Bottom of the lowest band, from local energies, in a tetragonal lattice with space group P4̄

A particle in the infinite continuum has H = −∇² + V, where

V = 0.1 C₁ + 0.1 C₂ + 0.1 C₃ − 0.1 C₄
C₁ = cos z
C₂ = cos x + cos y
C₃ = cos x sin z − cos y sin z
C₄ = sin x sin y sin z

The coordinates are the phases bᵢ·r of the cell's reciprocal basis, so ∇² = ∂x² + ∂y² + 0.75∂z², with energies in units of ħ²b₁²/2m. Reciprocal vectors G = (h, j, l) have integer entries, and |G|² = h² + j² + 0.75l². Bound the least energy E₀, which is measured from V's mean.

Bounds are rounded outwards (lower ones down, upper ones up). Percentages come from the printed numbers.

Term by term V ≥ −(0.1×1 + 0.1×2 + 0.1×2 + 0.1×1) = −0.6, and subdividing the cell proves V ≥ v = −0.301. To improve on E₀ ≥ −0.301, write H = (∇ + ∇S)†·(∇ + ∇S) + ε, with S real and periodic. Here ε = V + ∇²S − |∇S|² is the local energy of exp(−S). The first term is nonnegative and annihilates exp(−S), so min ε ≤ E₀ ≤ max ε (Barta).

Build S from C₁, C₂, C₃ and C₄. Each symmetrized wave C below has −∇²C = tC, so its coefficient in ∇Cᵢ·∇Cⱼ is that in CᵢCⱼ times (tᵢ + tⱼ − t)/2.

wave | t | size at most
C₁ | 0.75 | 1
C₂ | 1 | 2
C₃ | 1.75 | 2
C₄ | 2.75 | 1
C₅ = cos x cos z + cos y cos z | 1.75 | 2
C₆ = cos x cos y | 2 | 1
C₇ = cos 2z | 3 | 1
C₈ = cos 2x + cos 2y | 4 | 2
C₉ = cos x sin 2z − cos y sin 2z | 4 | 2
C₁₀ = cos 2x sin z − cos 2y sin z | 4.75 | 2
C₁₁ = cos(2x + y) + cos(x − 2y) | 5 | 2
C₁₂ = cos(2x − y) + cos(x + 2y) | 5 | 2
C₁₃ = cos x cos y cos 2z | 5 | 1
C₁₄ = sin x sin y sin 2z | 5 | 1
C₁₅ = cos(2x + y) sin z − cos(x − 2y) sin z | 5.75 | 2
C₁₆ = cos(2x − y) sin z − cos(x + 2y) sin z | 5.75 | 2
C₁₇ = cos 2x cos 2z + cos 2y cos 2z | 7 | 2
C₁₈ = cos 2x cos 2y | 8 | 1
C₁₉ = cos(2x + y) cos 2z + cos(x − 2y) cos 2z | 8 | 2
C₂₀ = cos(2x − y) cos 2z + cos(x + 2y) cos 2z | 8 | 2
C₂₁ = cos 2x cos 2y cos 2z | 11 | 1

C₁² = 1/2 + (1/2) C₇, so |∇C₁|² = 3/8 − (3/8) C₇
C₁C₂ = C₅, so ∇C₁·∇C₂ = 0
C₁C₃ = (1/2) C₉, so ∇C₁·∇C₃ = −(3/8) C₉
C₁C₄ = (1/2) C₁₄, so ∇C₁·∇C₄ = −(3/8) C₁₄
C₂² = 1 + 2 C₆ + (1/2) C₈, so |∇C₂|² = 1 − (1/2) C₈
C₂C₃ = (1/2) C₁₀, so ∇C₂·∇C₃ = −(1/2) C₁₀
C₂C₄ = −(1/4) C₁₅ + (1/4) C₁₆, so ∇C₂·∇C₄ = (1/4) C₁₅ − (1/4) C₁₆
C₃² = 1/2 − C₆ − (1/2) C₇ + (1/4) C₈ + C₁₃ − (1/4) C₁₇, so |∇C₃|² = 7/8 − (3/4) C₆ − (1/8) C₇ − (1/16) C₈ − (3/4) C₁₃ + (7/16) C₁₇
C₃C₄ = −(1/8) C₁₁ + (1/8) C₁₂ + (1/8) C₁₉ − (1/8) C₂₀, so ∇C₃·∇C₄ = (1/32) C₁₁ − (1/32) C₁₂ − (7/32) C₁₉ + (7/32) C₂₀
C₄² = 1/8 − (1/8) C₇ − (1/8) C₈ + (1/8) C₁₇ + (1/8) C₁₈ − (1/8) C₂₁, so |∇C₄|² = 11/32 − (5/32) C₇ − (3/32) C₈ − (3/32) C₁₇ − (5/32) C₁₈ + (11/32) C₂₁

For S = s₁C₁ + s₂C₂ + s₃C₃ + s₄C₄, ε has mean −0.375 s₁² − s₂² − 0.875 s₃² − 0.34375 s₄², and its terms include C₁ times 0.1 − 0.75 s₁, C₂ times 0.1 − s₂, C₃ times 0.1 − 1.75 s₃ and C₄ times −0.1 − 2.75 s₄.

The coefficients 2/15, 0.1, 2/35 and −2/55 would make ∇²S cancel V. Tuned for a term-by-term estimate, S = 0.13 C₁ + 0.1 C₂ + 0.057 C₃ − 0.036 C₄ gives
ε = −0.019625875 + 0.0025 C₁ + 0.00025 C₃ − 0.001 C₄ + 0.00243675 C₆ + 0.006946125 C₇ + 0.0053245625 C₈ + 0.0055575 C₉ + 0.0057 C₁₀ + 0.00012825 C₁₁ − 0.00012825 C₁₂ + 0.00243675 C₁₃ − 0.00351 C₁₄ + 0.0018 C₁₅ − 0.0018 C₁₆ − 0.0012999375 C₁₇ + 0.0002025 C₁₈ − 0.00089775 C₁₉ + 0.00089775 C₂₀ − 0.0004455 C₂₁.
The waves add up to at most 0.06705 in size, so E₀ ≥ −0.0867.

Tuned for the true minimum, S = 0.12 C₁ + 0.095 C₂ + 0.053 C₃ − 0.035 C₄ gives
ε = −0.01730396875 + 0.01 C₁ + 0.005 C₂ + 0.00725 C₃ − 0.00375 C₄ + 0.00210675 C₆ + 0.00594253125 C₇ + 0.00480290625 C₈ + 0.00477 C₉ + 0.005035 C₁₀ + 0.0001159375 C₁₁ − 0.0001159375 C₁₂ + 0.00210675 C₁₃ − 0.00315 C₁₄ + 0.0016625 C₁₅ − 0.0016625 C₁₆ − 0.00111409375 C₁₇ + 0.00019140625 C₁₈ − 0.0008115625 C₁₉ + 0.0008115625 C₂₀ − 0.00042109375 C₂₁.
At (π/2, π/2, π/2), ε ≈ −0.0382, and subdivision proves −0.0403 ≤ ε ≤ 0.021 everywhere.

Since min ε is concave in S, it can be maximized numerically, and then proved by subdivision. The listed waves join S in order of their terms' sizes in the last ε above. The shortfall is measured from the upper end of −0.019785 ≤ E₀ ≤ −0.019784, which Ritz's method and a Schur complement give in 505 fully symmetric functions (the ground state is positive, so it has that symmetry).

waves in S | rounded coefficients of C₁, C₂, C₃, C₄ | E₀ ≥ | relative shortfall | time
C₁, C₂, C₃ and C₄ | 0.12, 0.094, 0.053, −0.035 | −0.0403 | 104% | 0.2 s
+ C₈, C₁₀ | 0.12, 0.097, 0.055, −0.035 | −0.0322 | 63% | 0.3 s
+ C₇, C₉, C₁₅ | 0.13, 0.097, 0.056, −0.036 | −0.0267 | 35% | 0.3 s
+ C₆, C₁₃, C₁₄, C₁₆, C₁₇ | 0.13, 0.099, 0.057, −0.037 | −0.0224 | 13% | 0.8 s
+ C₅, C₁₁, C₁₂, C₁₈, C₁₉, C₂₀, C₂₁ | 0.13, 0.099, 0.057, −0.036 | −0.0212 | 7.2% | 1.5 s
+ 21 more from the previous row's ε | 0.13, 0.099, 0.057, −0.036 | −0.02013 | 1.7% | 1.8 s

Add one wave to C₁, C₂, C₃ and C₄ and optimize again, for six of the 17 others. C₇ with a rounded coefficient of 0.0026 gives E₀ ≥ −0.0365 (removing 19% of the shortfall), C₈ with 0.0016 gives −0.0384 (9.3%), C₉ with 0.0022 gives −0.0394 (4.4%), C₁₀ with 0.00066 gives −0.0394 (4.4%), C₁₅ with 0.00037 gives −0.0385 (8.8%) and C₁₆ with −0.00042 gives −0.0381 (11%).

Second-order perturbation theory gives −0.1²×(1/2)/0.75 − 0.1²×1/1 − 0.1²×(1/2)/1.75 − 0.1²×(1/8)/2.75 ≈ −0.019978, which is provably too low, by about 0.98% of |E₀|.